Driven two-mode Jaynes–Cummings model with a cross-Kerr term: bounds on ⟨σz⟩

A doublet (σz = ±1, σ₊ = σ₋† = |↑⟩⟨↓|) couples to untruncated oscillators a and b. In units of a's quantum,
H = a†a + 0.75b†b + 0.1σz + 0.25a†a b†b + 0.2(abσ₊ + a†b†σ₋) + 0.5(σ₊ + σ₋).
Enclose ⟨σz⟩ in the lowest of the states that H connects to |0,0,↓⟩ (no quanta in a, none in b).

Bounds, which may include a small safety margin, are rounded outwards (lower ones down, upper ones up), and pivots are rounded down. Widths come from the printed numbers.

abσ₊ annihilates |0,0,↓⟩, and σ₊ and a†b†σ₋ alternately generate |0,0,↓⟩, |0,0,↑⟩, |1,1,↓⟩, |1,1,↑⟩, |2,2,↓⟩, …. In this chain d(n) = ⟨n|H|n⟩ and β(n) = ⟨n−1|H|n⟩², counting sites from 0.
|j,j,↓⟩: d(2j) = j + 0.75j − 0.1 + 0.25j² = 0.25j² + 1.75j − 0.1, β(2j) = 0.04j².
|j,j,↑⟩: d(2j+1) = j + 0.75j + 0.1 + 0.25j² = 0.25j² + 1.75j + 0.1, β(2j+1) = 0.25.
Thus d = −0.1, 0.1, 1.9, 2.1, 4.4, 4.6, 7.4, 7.6, … and β = 0, 0.25, 0.04, 0.25, 0.16, 0.25, 0.36, 0.25, ….

The lowest state is a trial state for H + εσz, whose lowest level therefore obeys E(ε) ≤ E(0) + ε⟨σz⟩. So E(0) is needed from above, and E(±ε) from below. The state ψ = (50, −42, 4, −1) has Σψ² = 4281 and Σdψ² = −250 + 176.4 + 30.4 + 2.1 = −41.1, and the links subtract 2(2100√0.25 + 168√0.04 + 4√0.25) ≥ 2171.2, so ⟨H⟩ ≤ (−41.1 − 2171.2)/4281 ≤ −0.5167. Its own value of σz, (−2500 + 1764 − 16 + 1)/4281 ≈ −0.175, is no bound.

For ε = 0.05, d(2j) = 0.25j² + 1.75j − 0.15 and d(2j+1) = 0.25j² + 1.75j + 0.15. For any weight q > 0, a link can lower the energy by at most qψ(n)² + (β/q)ψ(n−1)², by a completed square. So H ≥ diag R, with R(n) = d(n) − q(n) − β(n+1)/q(n+1) and q(0) = 0. The weights q(2j) = 2j and q(2j+1) = 2 give
R(2j) = 0.25j² + 1.75j − 0.15 − 2j − 0.125 = 0.25j² − 0.25j − 0.275,
R(2j+1) = 0.25j² + 1.75j + 0.15 − 2 − 0.02(j+1) = 0.25j² + 1.73j − 1.87.
Beyond site 3, R(n) ≥ R(4) = 0.225 ≥ x = −0.5285, so there the pivots of H − x, eliminated inwards by p(n) = d(n) − x − β(n+1)/p(n+1), are at least q(n). From q(4) = 4, rounding down:
p(3): 2.6785 − 0.16/4 → 2.6385
p(2): 2.3785 − 0.25/2.6385 → 2.2837
p(1): 0.6785 − 0.04/2.2837 → 0.6609
p(0): 0.3785 − 0.25/0.6609 → 0.0002
All are positive, so E(0.05) ≥ −0.5285.

For ε = −0.05, d(2j) = 0.25j² + 1.75j − 0.05 and d(2j+1) = 0.25j² + 1.75j + 0.05. The same q gives R(2j) = 0.25j² − 0.25j − 0.175 and R(2j+1) = 0.25j² + 1.73j − 1.97. Beyond site 3, R(n) ≥ R(4) = 0.325 ≥ x = −0.5103, and from q(4) = 4:
p(3): 2.5603 − 0.16/4 → 2.5203
p(2): 2.4603 − 0.25/2.5203 → 2.3611
p(1): 0.5603 − 0.04/2.3611 → 0.5433
p(0): 0.4603 − 0.25/0.5433 → 0.0001
So E(−0.05) ≥ −0.5103.

Hence ⟨σz⟩ ≥ (−0.5285 + 0.5167)/0.05 = −0.236 and ⟨σz⟩ ≤ (−0.5167 + 0.5103)/0.05 = −0.128. With more digits in the energies:
last site kept | ε | lower | upper | width/range of σz
1 | ±0.1 | −0.35 | 0.01 | 0.18
1 | ±0.01 | −1.01 | 0.65 | 0.83
1 | ±0.001 | −8.4 | 8.0 | 8.2
3 | ±0.1 | −0.28 | −0.08 | 0.10
3 | ±0.01 | −0.192 | −0.172 | 0.010
3 | ±0.001 | −0.188 | −0.176 | 0.0060
5 | ±0.1 | −0.28 | −0.08 | 0.10
5 | ±0.01 | −0.192 | −0.172 | 0.010
5 | ±0.001 | −0.1831 | −0.1811 | 0.0010

The curvature −E″(0) ≈ 1.9 adds about 1.9|ε| to the width at small ε, while errors in the energies are divided by |ε|. From the row with last site 5 and ε = ±0.001, −0.1831 ≤ ⟨σz⟩ ≤ −0.1811.